One electron on the bare nuclei of C₃H₄F₃N (SMILES N/C=C/C(F)(F)F)

The 11 nuclei of C₃H₄F₃N are fixed by this idealized Z-matrix, in bohr and degrees:
N1
C2 N1 2.6
C3 C2 2.55 N1 126
C4 C3 2.8 C2 125 N1 180
F5 C4 2.55 C3 113 C2 0
F6 C4 2.55 C3 111 C2 120
F7 C4 2.55 C3 111 C2 −120
H8 N1 1.9 C2 115 C3 20
H9 N1 1.9 C2 114 C3 150
H10 C2 2.05 N1 113 H8 −160
H11 C3 2.05 C2 120 N1 0
One nonrelativistic electron in ℝ³ has H = −½Δ − Σ Zᵢ/rᵢ in atomic units. We enclose the deepest levels of this ion, C₃H₄F₃N⁵⁵⁺.

Bounds are rounded outwards (lower ones down, upper ones up). Percentages come from the printed numbers.

Near a nucleus Z, the other 10 attract by Φ + U₁ + U₂ + …, where the multipole Uₗ has the angular mean square (Mₗrˡ)²/(2l+1), so M₁ is the field. Its 1s level should be near e = −Z²/2 − Φ. Distances are shown rounded, but all sums use them unrounded.
F5: Φ = 7/7.86 + 6/5.27 + 6/4.46 + 6/2.55 + 2×9/4.10 + 1/8.90 + 1/8.75 + 1/4.71 + 1/6.28 ≈ 10.721, so e ≈ −51.221. The fields, 0.92 from C4, 0.54 from F6, 0.54 from F7, 0.30 from C3 and 6 more, combine to M₁ = 2.22; M₂ = 0.505 and M₃ = 0.148.
F6: Φ = 7/8.70 + 6/6.47 + 6/4.41 + 6/2.55 + 9/4.10 + 9/4.12 + 1/8.90 + 1/9.87 + 1/7.05 + 1/5.07 ≈ 10.378, so e ≈ −50.878. The fields, 0.92 from C4, 0.54 from F5, 0.53 from F7, 0.31 from C3 and 6 more, combine to M₁ = 2.26; M₂ = 0.532 and M₃ = 0.150.
F7: Φ = 7/8.70 + 6/6.47 + 6/4.41 + 6/2.55 + 9/4.10 + 9/4.12 + 1/9.17 + 1/10.2 + 1/7.05 + 1/5.07 ≈ 10.372, so e ≈ −50.872. The fields, 0.92 from C4, 0.54 from F5, 0.53 from F6, 0.31 from C3 and 6 more, combine to M₁ = 2.26; M₂ = 0.532 and M₃ = 0.150.

Cutting space into disjoint balls and their exterior, with Neumann conditions, lowers every level. For a nucleus alone in a ball of radius d, the slopes of hydrogen's regular s and p solutions at Zd give floors, in units of Z²: F (d = 1.1) has its first two levels above −0.501×81 and −0.142×81; N (d = 0.7) has no level under −0.508×49; C (d = 0.7) has no level under −0.522×36; H (d = 0.5) has no level under −3.056. In C4's ball the others attract by at most Σ Z/(distance − 0.7) ≈ 7/6.49 + 6/4.05 + 6/2.1 + 3×9/1.85 + 1/7.03 + 1/7.78 + 1/4.54 + 1/3.41, which rounds up to 20.8. The exterior's potential is harmonic, so it is lowest on some ball's surface. For each ball, here are that attraction, the floors under its first two levels, and the floor under the potential on its surface.
ball | others | first | second | surface
N1 | 11.4 | −36.3 | – | −21.4
C2 | 15.2 | −34.0 | – | −23.8
C3 | 16.7 | −35.5 | – | −25.3
C4 | 20.8 | −39.6 | – | −29.4
F5 | 15.2 | −55.8 | −26.8 | −23.4
F6, F7 | 14.7 | −55.3 | −26.3 | −22.9
H11 (the worst H) | 14.9 | −18.0 | – | −16.9
So at most 3 levels lie under ρ = −39.6, set by C4's first level, and the ground energy is at least −55.8, against −1568 for the united atom. The balls tried give no ρ a full hartree above the 1s levels of C and N, so those aren't enclosed.

With that count, Temple's lower bound lies about σ²/(−39.6 − e) under the energy of a trial function with variance σ². A plain 1s has σ² ≈ M₁²/Z² + 9M₂²/2Z⁴ + 45M₃²/Z⁶. The factor 1 + Σ Uₗ(1/(lZ²) + r/((l+1)Z)), over l ≤ L, cancels those multipoles and gains about 9M₁²/4Z⁴ + 15M₂²/2Z⁶ + 525M₃²/8Z⁸.
F5: σ² ≈ 2.22²/81 + 0.505²/1458 + 0.148²/11810 ≈ 0.061, and with every remainder bounded it is at most 0.061, costing 0.061/11.6 = 0.0053. Polarizing gains 0.0017 + 3.6×10⁻⁶ + 3.3×10⁻⁸, and leaves σ² ≤ 0.00028, 2.5×10⁻⁵, 2.2×10⁻⁵ for L = 1, 2, 3.
F6: σ² ≈ 2.26²/81 + 0.532²/1458 + 0.150²/11810 ≈ 0.063, and with every remainder bounded it is at most 0.064, costing 0.064/11.3 = 0.0057. Polarizing gains 0.0018 + 4.0×10⁻⁶ + 3.4×10⁻⁸, and leaves σ² ≤ 0.00031, 2.6×10⁻⁵, 2.3×10⁻⁵ for L = 1, 2, 3.
F7: σ² ≈ 2.26²/81 + 0.532²/1458 + 0.150²/11810 ≈ 0.063, and with every remainder bounded it is at most 0.064, costing 0.064/11.3 = 0.0057. Polarizing gains 0.0018 + 4.0×10⁻⁶ + 3.4×10⁻⁸, and leaves σ² ≤ 0.00031, 2.7×10⁻⁵, 2.4×10⁻⁵ for L = 1, 2, 3.

Lehmann's method treats the 3 functions together: if (H−λ)(H−ρ) is negative on the span of m of them, m levels lie between λ and ρ. Terms between sites are bounded by Cauchy–Schwarz. This and Ritz's upper bounds take 0.3 s of interval arithmetic. The table has each level's enclosure without polarization, its widths before rounding as L grows, and the best enclosure.
level | near | L=0 | widths at L=1, 2, 3 | best | width/Φ
1 | F5 | [−51.2260, −51.2206] | 2×10⁻⁵, 2×10⁻⁶, 2×10⁻⁶ | [−51.222346, −51.222343] | 3×10⁻⁵%
2 | F6 | [−50.8842, −50.8784] | 3×10⁻⁵, 2×10⁻⁶, 2×10⁻⁶ | [−50.880239, −50.880236] | 3×10⁻⁵%
3 | F7 | [−50.8774, −50.8716] | 3×10⁻⁵, 2×10⁻⁶, 2×10⁻⁶ | [−50.873423, −50.873420] | 3×10⁻⁵%

The F levels spread over at least 0.348, from F5 up to F7. To more digits F7's e is in [−50.8716596, −50.8716595], so level 3 lies between 0.00176 and 0.00177 below it. The balls' −55.8 was 8.9% too low.